Order of two Bloch levels at Γ in a hexagonal lattice with plane group p31m

A particle in the infinite continuum has H = −∇² + V, with

V = −0.3 C₁ − 0.2 C₂
C₁ = sin(2x − y) − sin(x − 2y) − sin(x + y)
C₂ = sin(3x − 2y) + sin(3x − y) − sin(2x − 3y) − sin(2x + y) − sin(x − 3y) − sin(x + 2y)

The coordinates are the phases bᵢ·r of the cell's reciprocal basis, so ∇² = ∂x² + ∂x∂y + ∂y², with energies in units of ħ²b₁²/2m. Reciprocal vectors G = (h, j) have integer entries, and |G|² = h² + hj + j².

At Bloch vector k = (0, 0), sector A is even under (x, y) → (−x, −x + y) and (y, x). Sector B is odd under (−x, −x + y) and (y, x). Bound their lowest levels, E_A and E_B, and Δ = E_B − E_A.

Bounds and percentage ranges are rounded outwards (lower limits down, upper ones up), and each term in a sum's upper bound is rounded up. Percentages, and bounds on Δ for this V, come from the printed numbers.

Term by term V ≥ −(0.3×3 + 0.2×6) = −2.1, and subdividing the cell proves V ≥ v = −1.41.

Sector A has symmetrized waves of kinetic energy 0, 1, 3, …, of which three are needed.

function | kinetic energy t | mean square
f₁ = 1 | 0 | 1
f₂ = sin(2x − y) − sin(x − 2y) − sin(x + y) | 3 | 3/2
f₃ = sin(3x − 2y) + sin(3x − y) − sin(2x − 3y) − sin(2x + y) − sin(x − 3y) − sin(x + 2y) | 7 | 3

C₁f₁ = f₂
C₂f₁ = f₃
Vf₁ = −0.3 f₂ − 0.2 f₃

So f₁ has energy θ = 0, and squared couplings (after normalization) w₂ = 0.3²×(3/2) = 0.135 and w₃ = 0.2²×3 = 0.12. Orthogonal to f₁, H ≥ t + v ≥ 1 − 1.41 = −0.41. By the Schur complement, any E below −0.41 with Σ w/(t + v − E) ≤ θ − E is a lower bound. At E = −0.42 the sum is 0.135/2.01 + 0.12/6.01 ≤ 0.068 + 0.020 = 0.088, and θ − E = 0.42, so E_A ≥ −0.42. Temple's inequality gives nothing from f₁, since −0.41, the bound on the sector's second level, doesn't exceed θ. V averages 0 in f₂, so f₁ + u f₂ has energy (−0.9 u + 4.5 u²)/(1 + 1.5 u²), and u = 0.099 gives E_A ≤ −0.04.

Sector B starts at t = 1, 4, 7, …, of which three are needed.

function | t | mean square
g₁ = sin x − sin y − sin(x − y) | 1 | 3/2
g₂ = cos(3x − 2y) − cos(3x − y) − cos(2x − 3y) + cos(2x + y) + cos(x − 3y) − cos(x + 2y) | 7 | 3
g₃ = cos(4x − 3y) − cos(4x − y) − cos(3x − 4y) + cos(3x + y) + cos(x − 4y) − cos(x + 3y) | 13 | 3

C₁g₁ = (1/2) g₂
C₂g₁ = −(1/2) g₂ + (1/2) g₃
Vg₁ = −0.05 g₂ − 0.1 g₃

Here θ = 1, and w₂ = 0.05²×2 = 0.005 and w₃ = 0.1²×2 = 0.02. E must stay below 4 − 1.41 = 2.59. At E = 0.997 the sum is 0.005/4.593 + 0.02/10.593 ≤ 0.00109 + 0.00189 = 0.00298, and θ − E = 0.003, so E_B ≥ 0.997. Temple's inequality, with variance Σw = 0.025, gives 1 − 0.025/1.59 ≥ 0.9842. V averages 0 in g₃, so g₁ + u g₃ has energy (1 − 0.4 u + 26 u²)/(1 + 2 u²), and u = 0.0083 gives E_B ≤ 0.9984.

So far 1.037 ≤ Δ ≤ 1.4184, which already puts A lower. Now let P project on a sector's n functions of least kinetic energy, listed above or not. Ritz's upper bound ignores the rest. Schur's lower bound keeps the couplings to them, but lowers V to −1.41 among them. Aronszajn's lowers W = V + 1.41 ≥ 0 to WP(PWP)⁻¹PW, and also bounds the second level, which Temple's inequality needs.

sector | n | Ritz (upper) | Schur | Aronszajn | Temple | (upper − best lower)/splitting | time
A | 1 | 0.00 | −0.42 | −0.42 | no bound | 40% | 3 ms
A | 4 | −0.045 | −0.069 | −0.068 | −0.175 | 2.2% | 3 ms
A | 10 | −0.06404 | −0.06428 | −0.06428 | −0.06739 | 0.023% | 4 ms
A | 22 | −0.06425829 | −0.06425847 | −0.06425847 | −0.06426365 | 1.7×10⁻⁵% | 5 ms
B | 1 | 1.0000 | 0.9970 | 0.9970 | 0.9842 | 0.28% | 3 ms
B | 4 | 0.9992 | 0.9972 | 0.9972 | 0.9923 | 0.19% | 3 ms
B | 10 | 0.9974822 | 0.9974804 | 0.9974804 | 0.9974675 | 0.00017% | 4 ms

Hence 1.06173869 ≤ Δ ≤ 1.06174067, and A is lower. Among all the levels at this k (uncertified), E_A is band 1 and E_B is band 5.

First-order perturbation theory gives Δ = 1. Second order gives 0 − 0.135/3 − 0.12/7 ≈ −0.062143 for A, which is provably too high, by about 0.20% of |Δ|. For B it gives 1 − 0.005/6 − 0.02/12 ≈ 0.997500, which is provably too high, by 0.0016% to 0.0019% of |Δ|.

With λV in place of V, the two unrounded second-order sums predict Δ ≈ 1 + 0.05964 λ².

λ | predicted | certified Δ
−1 | 1.06 | [1.06, 1.07]
0.25 | 1.00 | [1.00, 1.01]
0.5 | 1.01 | [1.01, 1.02]
1 | 1.06 | [1.06, 1.07]
2 | 1.24 | [1.26, 1.27]
4 | 1.95 | [2.18, 2.19]